Ground-state bootstrap of an anharmonic well in a magnetic field

A spinless particle of unit mass and charge moves in ℝ², with ħ = 1, in a uniform field B = 4 across the plane. H = ½(p − A)² + V, with A = ½B(−y, x) and
  V = 0.5x² + 0.5x⁴ − 0.5y² + 0.5y⁴ − 0.5x²y² + 0.25y.
Bound the ground energy E₀ on both sides.

Bounds, including those on V and trial energies, are rounded outwards (lower ones down, upper ones up). Widths, growth factors and percentages come from the printed numbers, and keep two significant digits.

Expanded,
  H = 0.5p_x² + 0.5p_y² − 2xp_y + 2yp_x + 0.5x⁴ − 0.5x²y² + 0.5y⁴ + 2.5x² + 1.5y² + 0.25y.
Means are averaged over the symmetry x → −x with complex conjugation. The equations of motion are
  i[H, x] = p_x + 2y
  i[H, y] = p_y − 2x
  i[H, p_x] = 2p_y − 2x³ + xy² − 5x
  i[H, p_y] = −2p_x + x²y − 2y³ − 3y − 0.25
and stationarity gives
  O = x: ⟨p_x⟩ + 2⟨y⟩ = 0
  O = p_y: −2⟨p_x⟩ + ⟨x²y⟩ − 2⟨y³⟩ − 3⟨y⟩ − 0.25 = 0
  O = xy: ⟨xp_y⟩ + ⟨yp_x⟩ − 2⟨x²⟩ + 2⟨y²⟩ = 0
  O = xp_x: ⟨p_x²⟩ + 2⟨xp_y⟩ + 2⟨yp_x⟩ − 2⟨x⁴⟩ + ⟨x²y²⟩ − 5⟨x²⟩ = 0
  O = yp_y: ⟨p_y²⟩ − 2⟨xp_y⟩ − 2⟨yp_x⟩ + ⟨x²y²⟩ − 2⟨y⁴⟩ − 3⟨y²⟩ − 0.25⟨y⟩ = 0
No operator lowers the ground energy, so ⟨O†[H, O]⟩ ≥ 0:
  O = x − iy: −⟨xp_y⟩ + ⟨yp_x⟩ + 2⟨x²⟩ + 2⟨y²⟩ + 1 ≥ 0
  O = p_x + ip_y: −2⟨p_x²⟩ − 2⟨p_y²⟩ + 2⟨x³p_y⟩ + ⟨x²yp_x⟩ − ⟨xy²p_y⟩ − 2⟨y³p_x⟩ + 5⟨xp_y⟩ − 3⟨yp_x⟩ − 0.25⟨p_x⟩ + 2.5⟨x²⟩ + 2.5⟨y²⟩ + 4 ≥ 0
  O = p_x − ip_y: 2⟨p_x²⟩ + 2⟨p_y²⟩ − 2⟨x³p_y⟩ − ⟨x²yp_x⟩ + ⟨xy²p_y⟩ + 2⟨y³p_x⟩ − 5⟨xp_y⟩ + 3⟨yp_x⟩ + 0.25⟨p_x⟩ + 2.5⟨x²⟩ + 2.5⟨y²⟩ + 4 ≥ 0
  O = p_x − ix: −⟨p_x²⟩ + 2⟨xp_y⟩ − 2⟨yp_x⟩ − 2⟨x⁴⟩ + ⟨x²y²⟩ − 2⟨x²⟩ − 0.5⟨y²⟩ + 3 ≥ 0
  O = p_y − iy: −⟨p_y²⟩ + 2⟨xp_y⟩ − 2⟨yp_x⟩ + ⟨x²y²⟩ − 2⟨y⁴⟩ − 0.5⟨x²⟩ − 0.25⟨y⟩ + 2 ≥ 0
Products of x and p are Weyl-ordered.

The lowest Landau level and V ≥ −0.316, which a sum of squares proves, give E₀ ≥ 1.684. With mixed moments, H equals 1.9 + v†Gv, where the positive pivots of G's Gaussian elimination show that it is a sum of squares:
  v = (ip_y, p_x, y², x², y, ix, 1), G = [0.5, 0.4808, −0.1241, 0.062, 0.9676, −1, 0.06367; 0.4808, 0.5, 0, 0, 1, −1.079, 0; −0.1241, 0, 0.5, −0.25, 0, −0.1227, −0.2533; 0.062, 0, −0.25, 0.5, 0, 0.0613, 0.06626; 0.9676, 1, 0, 0, 2.0066, −2.151, 0.0009; −1, −1.079, −0.1227, 0.0613, −2.151, 2.36748, 0.0629; 0.06367, 0, −0.2533, 0.06626, 0.0009, 0.0629, 0.1466], pivots ≈ 0.50, 0.038, 0.091, 0.37, 0.0014, 0.0011, 0.0084
So E₀ ≥ 1.9.

By themselves, squares O†O with O above weight 2 add nothing, since their leading terms can't cancel. They count in the rows that impose both ⟨O†O⟩ ≥ 0 and ⟨O†[H, O]⟩ ≥ 0. The weights are 1 for x and y and 2 for each momentum. The table has the least and greatest ⟨H⟩ that the constraints allow, for all O up to a weight, from exactly checked semidefinite duals. The width between them is relative to E₀ − min V ≈ 2.35.

constraints | free moments | lower | upper | width | seconds
squares only | 16 | 1.90 | none | — | 0.02
both, weight 2 | 13 | 1.90 | 2.41 | 0.22 | 0.04
both, weight 3 | 27 | 2.0272 | 2.089 | 0.026 | 0.1
both, weight 4 | 43 | 2.030522 | 2.0322 | 7.1×10⁻⁴ | 0.4
both, weight 5 | 70 | 2.03056459 | 2.0305716 | 3.0×10⁻⁶ | 2
both, weight 6 | 99 | 2.03056477 | 2.03056479 | 8.5×10⁻⁹ | 10

A trial state with 46 oscillator states a mode gives E₀ ≤ 2.03056478. With constraints left out at weight 4, each bound's distance from the opposite end of the best interval, [2.03056477, 2.03056478], grows by the factor in brackets:

restriction | lower | upper
momenta appear in no product | 1.998 (×760) | 2.41 (×230)
no product of two momenta | 2.03036 (×4.8) | 2.0368 (×3.8)
no O above weight 2 mixes variables | 2.0287 (×44) | 2.064 (×20)
⟨O†[H, O]⟩ ≥ 0 only to weight 3, stationarity kept | 2.0280 (×60) | 2.089 (×36)
⟨O†O⟩ only to weight 3 | 2.03002 (×13) | 2.055 (×15)

With ⟨H⟩ at most the trial state's energy, the constraints bound other means, beside uncertified values.

mean of | certified at weight 4 | an optimum with squares only
L = xp_y − yp_x | [0.4572, 0.4595] | 0.50
x² + y² | [0.6589, 0.6600] | 0.73
y | [−0.4519, −0.4502] | −0.11
x² − y² | [−0.26390, −0.26314] | −0.43
(x² + y²)² | [0.8177, 0.8196] | 0.56

The trial states (x + iy)ᵐ exp(−(x² + y²)/4v) have energies
  m = 0: 0.25/v + 4v + 2.5v² ≤ 2.138 at v = 0.22
  m = 1: 0.5/v − 2 + 8v + 7.5v² ≤ 2.392 at v = 0.21
At B = 0, weight 4 and a trial state put the ground energy in [0.91625, 0.91637], so the diamagnetic shift is in [1.114194, 1.114315]. Keeping the zero-field state adds B²⟨x² + y²⟩/8 ≈ 1.732, which is 55% above the shift's upper bound. In other fields, at weight 4:

B | E₀ | ⟨xp_y − yp_x⟩
2 | [1.2613, 1.2639] | [0.1290, 0.1354]
6 | [2.92966, 2.93028] | [1.0690, 1.0738]
8 | [3.87164, 3.87179] | [1.7791, 1.7805]